Concavity in a coupling for hard-core bosons on a graph of seven sites and 16 bonds

The bonds ⟨ij⟩ are 1–2, 1–3, 1–4, 1–5, 1–6, 2–5, 2–6, 2–7, 3–5, 3–6, 3–7, 4–5, 4–6, 4–7, 5–7, 6–7. N bosons, at most one to a site, have H = Σ [V nᵢnⱼ − t(bᵢ†bⱼ + bⱼ†bᵢ)]. Bound the lowest eigenvalue E(V) over the whole range given, and at its midpoint the ground-state mean O of dH/dV, which is Σ nᵢnⱼ.
  (a) N = 4; t = 2; −5 ≤ V ≤ 1
  (b) N = 4; t = 1; 2 ≤ V ≤ 4
  (c) N = 4; t = 1; 3 ≤ V ≤ 9
  (d) N = 4; t = 1; 0 ≤ V ≤ 6

Bounds are rounded outwards (lower ones down, upper ones up). Percentages come from the rounded numbers as printed.

(a) No off-diagonal element is positive, so by Perron–Frobenius some ground state is nonnegative and has every symmetry. Up to the site permutations (1 5 7 6), (1 7), (2 3) and (2 4), the amplitudes (with their weights) are ψ₁ on 1111000 (4), ψ₂ on 1110100 (12), ψ₃ on 1110001 (6), ψ₄ on 1100110 (12), ψ₅ on 1000111 (1). The weight w counts the configurations that share an amplitude. H is symmetric for the squared norm Σ wψ², and ⟨H⟩ = Σ wψ(Hψ)/Σ wψ². On the amplitudes, H acts as
  (Hψ)₁ = (−4 + 3V)ψ₁ − 12ψ₂ − 6ψ₃
  (Hψ)₂ = −4ψ₁ + 5Vψ₂ − 4ψ₃ − 8ψ₄
  (Hψ)₃ = −4ψ₁ − 8ψ₂ + 4Vψ₃ − 8ψ₄
  (Hψ)₄ = −8ψ₂ − 4ψ₃ + (−4 + 5V)ψ₄ − 2ψ₅
  (Hψ)₅ = −24ψ₄ + 4Vψ₅

For any positive ψ, the lowest level is a weighted average of the entry-by-entry ratios Hψ/ψ, as the overlap of ψ with that nonnegative ground state shows. So the least ratio is a lower bound (Barta). Barta's bound at the two ends:
  at V = −5, ψ = (19, 24, 23, 28, 32) gives Hψ = (−787, −992, −952, −1160, −1312) and E ≥ −290/7 ≥ −41.43
  at V = 1, ψ = (47, 32, 39, 33, 44) gives Hψ = (−665, −448, −552, −467, −616) and E ≥ −184/13 ≥ −14.16
A minimum of linear functions is concave, so in between E lies above the chord through these bounds: E ≥ −18.705 + 4.545V.

The trial state (12, 11, 12, 12, 15) gives
  E ≤ [−12096 − 25344 − 16704 − 30816 − 4320 + (1728 + 7260 + 3456 + 8640 + 900)V]/(576 + 1452 + 864 + 1728 + 225) = (−89280 + 21984V)/4845,
so −27.795 ≤ E(−2) ≤ −27.5. The midpoint's ground state is a trial state at both ends, so E(midpoint ± s) ≤ E(midpoint) ± sO. Thus (−14.16 + 27.5)/3 ≤ O ≤ (−27.5 + 41.43)/3, or 4.446 ≤ O ≤ 4.644. Numerically (uncertified) E(−2) ≈ −27.507 and O ≈ 4.557, so the range is 4.3% of |O|.

(b) Now
  (Hψ)₁ = (−2 + 3V)ψ₁ − 6ψ₂ − 3ψ₃
  (Hψ)₂ = −2ψ₁ + 5Vψ₂ − 2ψ₃ − 4ψ₄
  (Hψ)₃ = −2ψ₁ − 4ψ₂ + 4Vψ₃ − 4ψ₄
  (Hψ)₄ = −4ψ₂ − 2ψ₃ + (−2 + 5V)ψ₄ − ψ₅
  (Hψ)₅ = −12ψ₄ + 4Vψ₅

Barta's bound at the two ends:
  at V = 2, ψ = (58, 27, 37, 25, 35) gives Hψ = (−41, −20, −28, −17, −20) and E ≥ −28/37 ≥ −0.76
  at V = 4, ψ = (52, 15, 23, 11, 15) gives Hψ = (361, 106, 160, 77, 108) and E ≥ 361/52 ≥ 6.94
The chord gives E ≥ −8.46 + 3.85V.

The trial state (14, 5, 7, 4, 6) gives
  E ≤ [−4424 − 3480 − 2688 − 2304 − 288 + (2352 + 1500 + 1176 + 960 + 144)V]/(784 + 300 + 294 + 192 + 36) = (−13184 + 6132V)/1606,
so 3.090 ≤ E(3) ≤ 3.25. The ends then give (6.94 − 3.25) ≤ O ≤ (3.25 + 0.76), or 3.690 ≤ O ≤ 4.010. Numerically E(3) ≈ 3.239 and O ≈ 3.840, so the range is 8.3% of |O|.

(c) Now
  (Hψ)₁ = (−2 + 3V)ψ₁ − 6ψ₂ − 3ψ₃
  (Hψ)₂ = −2ψ₁ + 5Vψ₂ − 2ψ₃ − 4ψ₄
  (Hψ)₃ = −2ψ₁ − 4ψ₂ + 4Vψ₃ − 4ψ₄
  (Hψ)₄ = −4ψ₂ − 2ψ₃ + (−2 + 5V)ψ₄ − ψ₅
  (Hψ)₅ = −12ψ₄ + 4Vψ₅

Barta's bound at the two ends:
  at V = 3, ψ = (52, 19, 28, 16, 22) gives Hψ = (166, 61, 92, 54, 72) and E ≥ 83/26 ≥ 3.19
  at V = 9, ψ = (54, 7, 12, 3, 3) gives Hψ = (1272, 171, 284, 74, 72) and E ≥ 212/9 ≥ 23.55
The chord gives E ≥ −6.989 + 3.393V, with its left end kept and its slope rounded down.

The trial state (10, 2, 3, 1, 1) gives
  E ≤ [−1640 − 720 − 576 − 204 − 12 + (1200 + 240 + 216 + 60 + 4)V]/(400 + 48 + 54 + 12 + 1) = (−3152 + 1720V)/515,
so 13.369 ≤ E(6) ≤ 13.92. The ends then give (23.55 − 13.92)/3 ≤ O ≤ (13.92 − 3.19)/3, or 3.210 ≤ O ≤ 3.577. Numerically E(6) ≈ 13.908 and O ≈ 3.341, so the range is 11% of |O|.

(d) Now
  (Hψ)₁ = (−2 + 3V)ψ₁ − 6ψ₂ − 3ψ₃
  (Hψ)₂ = −2ψ₁ + 5Vψ₂ − 2ψ₃ − 4ψ₄
  (Hψ)₃ = −2ψ₁ − 4ψ₂ + 4Vψ₃ − 4ψ₄
  (Hψ)₄ = −4ψ₂ − 2ψ₃ + (−2 + 5V)ψ₄ − ψ₅
  (Hψ)₅ = −12ψ₄ + 4Vψ₅

Barta's bound at the two ends:
  at V = 0, ψ = (37, 28, 33, 30, 39) gives Hψ = (−341, −260, −306, −277, −360) and E ≥ −65/7 ≥ −9.29
  at V = 6, ψ = (40, 8, 13, 5, 6) gives Hψ = (553, 114, 180, 76, 84) and E ≥ 553/40 ≥ 13.82
The chord gives E ≥ −9.29 + 3.851V, with its left end kept and its slope rounded down.

The trial state (14, 5, 7, 4, 6) gives
  E ≤ [−4424 − 3480 − 2688 − 2304 − 288 + (2352 + 1500 + 1176 + 960 + 144)V]/(784 + 300 + 294 + 192 + 36) = (−13184 + 6132V)/1606,
so 2.263 ≤ E(3) ≤ 3.25. The ends then give (13.82 − 3.25)/3 ≤ O ≤ (3.25 + 9.29)/3, or 3.523 ≤ O ≤ 4.180. Numerically E(3) ≈ 3.239 and O ≈ 3.840, so the range is 17% of |O|.